Lattice gas on a chain with the infinite-range repulsion 64(1/2)ʳ

Each site of an infinite chain holds at most one classical particle, and every pair at distance r costs V(r) = 64(1/2)ʳ. Bound the least energy per site, E₀, over all configurations of density θ = 4/13, 6/17, 5/12, 7/16 or 7/12.

Bounds, including those on the terms of a sum, are rounded outwards (lower ones down, upper ones up). Values marked “about” are rounded to the nearest, and percentages come from the printed numbers.

Number the particles along the chain. The distance from one to its k-th successor is an integer with mean k/θ. If a potential U is convex, Jensen's inequality says that it costs least when that distance takes only the two nearest integers. Summing over k gives Hubbard's lower bound. Here V is convex, with second differences 8, 4, 2, …, so take U = V.

At θ = 4/13, k = 1 to 4 cost at least (3U(3) + U(4))/4 = 7, (U(6) + U(7))/2 = 0.75, (U(9) + 3U(10))/4 ≥ 0.0781 and U(13) ≥ 0.0078 per particle. Each further 4 in k adds 13 to the distances, and all those terms add at least 0.00095. The sum, times θ, gives E₀ ≥ 2.4113. Particles at ⌊k/θ⌋ repeat 1001001001000 and have just these distances, so they are a ground state, and the same series, rounded up, gives E₀ ≤ 2.4114. Allowing real distances k/θ would give about 2.3130, which is 4.1% below that, and keeping only k = 1 would give 2.1538, or 11% below. The bound has a kink in θ wherever k/θ is an integer r, so the chemical potential jumps by Σ r[V(r−1) − 2V(r) + V(r+1)], here over r = 13, 26, …, which is about 0.0508.

At θ = 6/17, k = 1 to 6 cost at least (U(2) + 5U(3))/6 ≥ 9.33333, (U(5) + 2U(6))/3 ≥ 1.33333, (U(8) + U(9))/2 = 0.1875, (2U(11) + U(12))/3 ≥ 0.02604, (5U(14) + U(15))/6 ≥ 0.00358 and U(17) ≥ 0.00048 per particle. Each further 6 in k adds 17 to the distances, and all those terms add at least 0.000083. The sum, times θ, gives E₀ ≥ 3.8415. Particles at ⌊k/θ⌋ repeat 10100100100100100 and have just these distances, so they are a ground state, and the same series, rounded up, gives E₀ ≤ 3.8416. Allowing real distances k/θ would give about 3.6866, which is 4.0% below that, and keeping only k = 1 would give 3.2941, or 14% below. The jump in chemical potential is a sum over r = 17, 34, …, which is about 0.00415.

At θ = 5/12, k = 1 to 5 cost at least (3U(2) + 2U(3))/5 = 12.8, (U(4) + 4U(5))/5 = 2.4, (4U(7) + U(8))/5 = 0.45, (2U(9) + 3U(10))/5 = 0.0875 and U(12) ≥ 0.01562 per particle. Each further 5 in k adds 12 to the distances, and all those terms add at least 0.00384. The sum, times θ, gives E₀ ≥ 6.5654. Particles at ⌊k/θ⌋ repeat 101010010100 and have just these distances, so they are a ground state, and the same series, rounded up, gives E₀ ≤ 6.5655. Allowing real distances k/θ would give about 6.2334, which is 5.1% below that, and keeping only k = 1 would give 5.3333, or 19% below. The jump in chemical potential is a sum over r = 12, 24, …, which is about 0.0938.

At θ = 7/16, k = 1 to 7 cost at least (5U(2) + 2U(3))/7 ≥ 13.71428, (3U(4) + 4U(5))/7 ≥ 2.85714, (U(6) + 6U(7))/7 ≥ 0.57142, (6U(9) + U(10))/7 ≥ 0.11607, (4U(11) + 3U(12))/7 ≥ 0.02455, (2U(13) + 5U(14))/7 ≥ 0.00502 and U(16) ≥ 0.00097 per particle. Each further 7 in k adds 16 to the distances, and all those terms add at least 0.00026. The sum, times θ, gives E₀ ≥ 7.5642. Particles at ⌊k/θ⌋ repeat 1010101001010100 and have just these distances, so they are a ground state, and the same series, rounded up, gives E₀ ≤ 7.5643. Allowing real distances k/θ would give about 7.2238, which is 4.5% below that, and keeping only k = 1 would give 5.9999, or 21% below. The jump in chemical potential is a sum over r = 16, 32, …, which is about 0.00781.

At θ = 7/12, k = 1 to 7 cost at least (2U(1) + 5U(2))/7 ≥ 20.57142, (4U(3) + 3U(4))/7 ≥ 6.28571, (6U(5) + U(6))/7 ≥ 1.85714, (U(6) + 6U(7))/7 ≥ 0.57142, (3U(8) + 4U(9))/7 ≥ 0.17857, (5U(10) + 2U(11))/7 ≥ 0.05357 and U(12) ≥ 0.01562 per particle. Each further 7 in k adds 12 to the distances, and all those terms add at least 0.00721. The sum, times θ, gives E₀ ≥ 17.232. Particles at ⌊k/θ⌋ repeat 110101101010 and have just these distances, so they are a ground state, and the same series, rounded up, gives E₀ ≤ 17.233. Allowing real distances k/θ would give about 16.365, which is 5.0% below that, and keeping only k = 1 would give 11.999, or 30% below. The jump in chemical potential is a sum over r = 12, 24, …, which is about 0.0938.